Band minimum with Rashba spin–orbit coupling and a Zeeman term, in a hexagonal lattice with plane group p3

A spin-½ particle in the infinite plane has H = p² + 0.8 p₁σy − 0.8 p₂σx + 0.1 σz + V, where p₁ and p₂ are the components of −i∇ along ∇x and across it (on the side of ∇y), and

V = −0.1 C₁ − 0.1 C₂ + 0.1 C₃ − 0.1 C₄
C₁ = cos x + cos y + cos(x − y)
C₂ = sin x − sin y − sin(x − y)
C₃ = cos(2x − y) + cos(x − 2y) + cos(x + y)
C₄ = sin(2x − y) − sin(x − 2y) − sin(x + y)

The coordinates are the phases bᵢ·r of the cell's reciprocal basis, so ∇² = ∂x² + ∂x∂y + ∂y², with energies in units of ħ²b₁²/2m. Reciprocal vectors G = (h, j) have integer entries, and |G|² = h² + hj + j². Bound its least energy E₁ over all Bloch vectors.

Bounds are rounded outwards (lower ones down, upper ones up), and squared distances are rounded up. Percentages come from the printed numbers.

Term by term V ≥ −(0.1×3 + 0.1×3 + 0.1×3 + 0.1×3) = −1.2, and subdividing the cell proves V ≥ v = −0.444. First bound E₀, the least energy of p² + V, whose eigenfunction is positive and so fully symmetric.

function | t = p² | mean square
f₁ = 1 | 0 | 1
f₂ = cos x + cos y + cos(x − y) | 1 | 3/2
f₃ = sin x − sin y − sin(x − y) | 1 | 3/2
f₄ = cos(2x − y) + cos(x − 2y) + cos(x + y) | 3 | 3/2
f₅ = sin(2x − y) − sin(x − 2y) − sin(x + y) | 3 | 3/2
f₆ = cos 2x + cos 2y + cos(2x − 2y) | 4 | 3/2
f₇ = sin 2x − sin 2y − sin(2x − 2y) | 4 | 3/2
f₈ = cos(3x − y) + cos(2x − 3y) + cos(x + 2y) | 7 | 3/2
f₉ = sin(3x − y) − sin(2x − 3y) − sin(x + 2y) | 7 | 3/2
f₁₀ = cos(3x − 2y) + cos(2x + y) + cos(x − 3y) | 7 | 3/2
f₁₁ = sin(3x − 2y) − sin(2x + y) − sin(x − 3y) | 7 | 3/2

C₁f₁ = f₂
C₂f₁ = f₃
C₃f₁ = f₄
C₄f₁ = f₅
Vf₁ = −0.1 f₂ − 0.1 f₃ + 0.1 f₄ − 0.1 f₅
C₁f₂ = (3/2) f₁ + f₂ + f₄ + (1/2) f₆
C₂f₂ = −f₃ + (1/2) f₇
C₃f₂ = f₂ + f₆ + (1/2) f₈ + (1/2) f₁₀
C₄f₂ = (1/2) f₉ + (1/2) f₁₁
Vf₂ = −0.15 f₁ + 0.1 f₃ − 0.1 f₄ + 0.05 f₆ − 0.05 f₇ + 0.05 f₈ − 0.05 f₉ + 0.05 f₁₀ − 0.05 f₁₁

Orthogonal to f₁ and f₂, p² + V ≥ t + v ≥ 1 − 0.444 = 0.556. So E = −0.046 is a lower bound if the Schur complement of p² + V − E on f₁ and f₂ is nonnegative. Each other function lowers that by at most the product of its couplings over t + v − E, which leaves [[a, b], [b, c]], with
a = 0.046 − 0.015/0.602 − 0.03/2.602 ≥ 0.0095
c = 1.569 − 0.015/0.602 − 0.015/2.602 − 0.0075/3.602 − 0.015/6.602 ≥ 1.5339
|b| = |−0.15 + 0.015/0.602 + 0.015/2.602| ≤ 0.1194
As a > 0 and ac ≥ b², E₀ ≥ −0.046. From above, f₁ + u f₂ has energy (−0.3 u + 1.5 u²)/(1 + 1.5 u²), and u = 0.099 gives E₀ ≤ −0.014. More functions give −0.0336 ≤ E₀ ≤ −0.0335.

Without V the least energy is min [p² − √(0.64 p² + 0.01)] = −0.175625, so E₁ ≥ −0.620. Multiplying the minimizing spinor plane wave by that eigenfunction gives E₁ ≤ E₀ − 0.175625 ≤ −0.209. Completing squares, H = (p₁ + 0.4σy)² + (p₂ − 0.4σx)² − 0.32 + 0.1σz + V. A gauge field, even a matrix one, can't bring the kinetic energy below that of the spinor's modulus, so this diamagnetic inequality gives E₁ ≥ E₀ − 0.32 − 0.1 ≥ −0.454. Or give a share s of p² to the spin terms and the rest to V, and add the two parts' least energies. These rows include the best of s = 0.1, 0.2, …, 0.9:

s | spin part ≥ | lattice part ≥ | E₁ ≥
0.6 | −0.277 | −0.068 | −0.345
0.8 | −0.213 | −0.107 | −0.320

V's symmetries, with the spin turned to match, leave 1/3 of the zone, a polygon with corners Γ = (0, 0), M′ = (1/2, −1/2), M = (0, 1/2), K′ = (2/3, −1/3) and K = (1/3, 1/3). Keep 74 spinor waves, and use H ≥ p² − 0.8 |p| − 0.544 on the rest, with |p| ≥ |G| − max |k|, in a Schur complement at energy 0.4, to get a lower matrix. Cut the domain into cells, and let μ be the lower matrix's least eigenvalue at k, which is at most the lowest band there. For any point c, μ − |k − c|² is concave in k, so its least value at the corners bounds the whole cell. With rounded entries, eight triangles give E₁ ≥ −0.282:

corners | μ there | c | squared distance to c | least difference
Γ, M, K | −0.153, −0.219, −0.216 | (0.16, 0.24) | 0.122, 0.052, 0.055 | −0.275
Γ, (1/3, −1/6), (1/6, 1/6) | −0.153, −0.216, −0.214 | (0.25, 0) | 0.063, 0.021, 0.021 | −0.237
Γ, M′, (1/3, −1/6) | −0.153, −0.219, −0.216 | (0.32, −0.32) | 0.103, 0.033, 0.026 | −0.256
(1/6, 1/6), (1/3, −1/6), K | −0.214, −0.216, −0.216 | (0.33, 0.08) | 0.021, 0.061, 0.066 | −0.282
(1/3, −1/6), M′, K′ | −0.216, −0.219, −0.229 | (0.53, −0.34) | 0.035, 0.032, 0.020 | −0.251
(1/3, −1/6), (1/2, 0), (1/3, 1/12) | −0.216, −0.219, −0.222 | (0.4, −0.07) | 0.021, 0.022, 0.018 | −0.241
(1/3, −1/6), K′, (1/2, 0) | −0.216, −0.229, −0.219 | (0.53, −0.19) | 0.035, 0.020, 0.032 | −0.251
(1/3, 1/12), (1/2, 0), K | −0.222, −0.219, −0.216 | (0.4, 0.16) | 0.016, 0.020, 0.023 | −0.239

Ritz's value at (9/16, −9/32), found by the bisection below, gives E₁ ≤ −0.228553. The slack is the distance to the best upper bound, as a share of E₀ − E₁ ≈ 0.195. Now bisect the worst cell repeatedly, each half keeping its parent's bound if that is better. Here the corner values and distances aren't rounded.

method | E₁ ≥ | slack | time
diamagnetic | −0.454 | 116% | –
sharing, s = 0.8 | −0.320 | 47% | –
three triangles | −0.316 | 45% | 17 ms
eight triangles | −0.279 | 26% | 62 ms
30 triangles | −0.2362 | 3.9% | 0.3 s
120 triangles | −0.22879 | 0.12% | 1.1 s
500 triangles | −0.228560 | 0.0036% | 4.8 s

So −0.228560 ≤ E₁ ≤ −0.228553. At Γ the band is at least −0.153, so the minimum isn't there. The spin terms gain between 1.11 and 1.12 times what they do without V. At other couplings:

spin–orbit terms times | E₀ − E₁ | without V | a near-best k
0.5 | [0.103, 0.104] | 0.100 | (0, 0)
1 | [0.194, 0.196] | 0.176 | (0.56, −0.28)
1.5 | [0.422, 0.423] | 0.367 | (0.67, −0.33)